The order of the low levels of Li₂He₂⁸⁺ (line with spacings R, 3R/2 and R, R = 1 bohr)

Two electrons move in the continuum around fixed nuclei: Li(1), He(1), He(2) and Li(2) lie on a line in that order, with spacings R, 3R/2 and R, where R = 1. In atomic units Ĥ = h₁ + h₂ + 1/r₁₂, with h = −∇²/2 − 3/r_Li(1) − 2/r_He(1) − 2/r_He(2) − 3/r_Li(2). Energies omit the nuclear repulsion, 2·6/1 + 4/1.5 + 2·6/2.5 + 9/3.5 ≈ 22.038. The point group is D∞h, of whose rotations about the z axis only multiples of 45° are used to sort the states. Levels are numbered 1¹Σg⁺, 2¹Σg⁺, … in each sector. How much of their order can be proved?

Bounds are rounded outwards (lower ones down, upper ones up). Gaps come from the printed numbers.

The states of h below −2.99 are counted by the eigenvalues above 1 of its Birman–Schwinger kernel. Expanding that in 1540 Sturmians, with a bound on the rest, shows that eigenvalue number 17 is at most 0.989, so there are only 16: 5×σg + 3×σu + 2×πu + πg + δg. Gaussian orbitals |i⟩ approximate those, and πu + πg + σg more allow for correlation. Bounds on their residuals prove h ≥ Σ eᵢ|i⟩⟨i| − 2.99(1 − P), where P projects on all 21. These are the main ones used below, with their radius about the centre of charge, their mean inverse distance from each kind of centre (which shows where they sit) and their e:

orbital | √⟨r²⟩ | ⟨1/r_Li(1)⟩ | ⟨1/r_He(1)⟩ | e
1σg | 1.57 | 1.40 | 0.97 | −8.501
1σu | 1.64 | 1.49 | 0.91 | −8.433
2σg | 1.25 | 0.96 | 1.24 | −6.812
2σu | 1.35 | 0.98 | 1.39 | −6.039
1πu | 1.5 | 0.58 | 0.77 | −4.687
1πg | 1.8 | 0.65 | 0.69 | −4.245

Without repulsion a configuration has its bare energy, the sum of its e. A state with an electron outside P is only known to lie above −8.501 − 2.99 = −11.491, a ceiling on every bound from these orbitals. Bazley's projection restores part of the repulsion: by Cauchy–Schwarz, 1/r₁₂ is at least the operator that is (Q r₁₂ Q)⁻¹ on a set Q of configurations and 0 elsewhere, so that replacement lowers every level. Here Q holds all 441 products, and the true Ĥ in the same space gives upper bounds (9.8 s). Each gap is relative to the level's distance below the one-electron ion at −8.497.

level | leading configuration (uncertified) | its bare energy | lower | upper | gap
1¹Σg⁺ | (1σg)² 56% | −8.501 − 8.501 = −17.002 | −16.592 | −16.581 | 0.14%
1³Σu⁺ | 1σg 1σu over 99% | −8.501 − 8.433 = −16.934 | −16.588 | −16.577 | 0.14%
1¹Σu⁺ | 1σg 1σu 91% | −8.501 − 8.433 = −16.934 | −15.624 | −15.442 | 2.6%
2¹Σg⁺ | (1σu)² 50% | −8.433 − 8.433 = −16.866 | −15.613 | −15.431 | 2.6%
1³Σg⁺ | 1σg 2σg 94% | −8.501 − 6.812 = −15.313 | −14.748 | −14.725 | 0.37%
2³Σu⁺ | 1σu 2σg 93% | −8.433 − 6.812 = −15.245 | −14.669 | −14.645 | 0.39%
2¹Σu⁺ | 1σu 2σg 69% | −8.433 − 6.812 = −15.245 | −14.580 | −14.516 | 1.1%
3¹Σg⁺ | 1σg 2σg 72% | −8.501 − 6.812 = −15.313 | −14.579 | −14.508 | 1.2%
3³Σu⁺ | 1σg 2σu 93% | −8.501 − 6.039 = −14.540 | −13.855 | −13.788 | 1.3%
2³Σg⁺ | 1σu 2σu 93% | −8.433 − 6.039 = −14.472 | −13.806 | −13.741 | 1.2%
3¹Σu⁺ | 1σg 2σu 71% | −8.501 − 6.039 = −14.540 | −13.518 | −13.247 | 5.7%
4¹Σg⁺ | 1σu 2σu 74% | −8.433 − 6.039 = −14.472 | −13.483 | −13.227 | 5.4%
5¹Σg⁺ | (2σg)² 92% | −6.812 − 6.812 = −13.624 | −12.827 | −12.736 | 2.1%
1³Πu | 1σg 1πu 88% | −8.501 − 4.687 = −13.188 | −12.684 | −12.669 | 0.36%
1¹Πu | 1σg 1πu 84% | −8.501 − 4.687 = −13.188 | −12.659 | −12.642 | 0.41%
1¹Πg | 1σu 1πu 80% | −8.433 − 4.687 = −13.120 | −12.631 | −12.618 | 0.32%
1³Πg | 1σu 1πu 84% | −8.433 − 4.687 = −13.120 | −12.630 | −12.617 | 0.32%
4³Σu⁺ | 2σg 2σu 99% | −6.812 − 6.039 = −12.851 | −12.300 | −12.251 | 1.3%
2³Πg | 1σg 1πg 81% | −8.501 − 4.245 = −12.746 | −12.134 | −12.091 | 1.2%

The same calculation puts every other level at −12.086 or above, so exactly 8·1 + 2·2 + 6·3 + 3·6 = 48 states lie lower, counting each level's spin and spatial degeneracy. The proved order is {1¹Σg⁺, 1³Σu⁺} < {1¹Σu⁺, 2¹Σg⁺} < 1³Σg⁺ < 2³Σu⁺ < {2¹Σu⁺, 3¹Σg⁺} < {3³Σu⁺, 2³Σg⁺} < {3¹Σu⁺, 4¹Σg⁺} < 5¹Σg⁺ < 1³Πu < 1¹Πu < {1¹Πg, 1³Πg} < 4³Σu⁺ < 2³Πg, with overlapping enclosures in braces. Repulsion puts 2³Σg⁺ below 3¹Σu⁺, although 1σu 2σu starts 0.068 above 1σg 2σu.

Separate Temple–Lehmann bounds with correlated Gaussians narrow 1¹Σg⁺ to [−16.5821452, −16.5820730], 1³Σu⁺ to [−16.5783619, −16.5783309] and 1¹Σu⁺ to [−15.467575, −15.467344]. That sharpens the order to 1¹Σg⁺ < 1³Σu⁺ < {2¹Σg⁺, 1¹Σu⁺} < 1³Σg⁺ < 2³Σu⁺ < {2¹Σu⁺, 3¹Σg⁺} < {3³Σu⁺, 2³Σg⁺} < {3¹Σu⁺, 4¹Σg⁺} < 5¹Σg⁺ < 1³Πu < 1¹Πu < {1¹Πg, 1³Πg} < 4³Σu⁺ < 2³Πg.

Where one configuration makes up at least half of both a triplet and a singlet of the same symmetry, the best of these enclosures test Hund's rule. The means are those of the pure configuration in each spin:

configuration | levels | ⟨r₁₂⟩ | ⟨1/r₁₂⟩ | singlet − triplet | lower level
1σg 1σu | 1³Σu⁺, 1¹Σu⁺ | 3.01, 0.833 | 0.352, 1.64 | [1.1107559, 1.1110179] | triplet
1σg 2σg | 1³Σg⁺, 3¹Σg⁺ | 1.88, 1.68 | 0.640, 1.03 | [0.146, 0.240] | triplet
1σu 2σg | 2³Σu⁺, 2¹Σu⁺ | 1.98, 1.69 | 0.650, 0.977 | [0.065, 0.153] | triplet
1σg 2σu | 3³Σu⁺, 3¹Σu⁺ | 1.88, 1.74 | 0.698, 1.04 | [0.270, 0.608] | triplet
1σu 2σu | 2³Σg⁺, 4¹Σg⁺ | 1.93, 1.77 | 0.672, 1.03 | [0.258, 0.579] | triplet
1σg 1πu | 1³Πu, 1¹Πu | 2.06, 1.97 | 0.592, 0.673 | [0.010, 0.042] | triplet
1σu 1πu | 1³Πg, 1¹Πg | 2.08, 2.05 | 0.588, 0.647 | [−0.014, 0.012] | undecided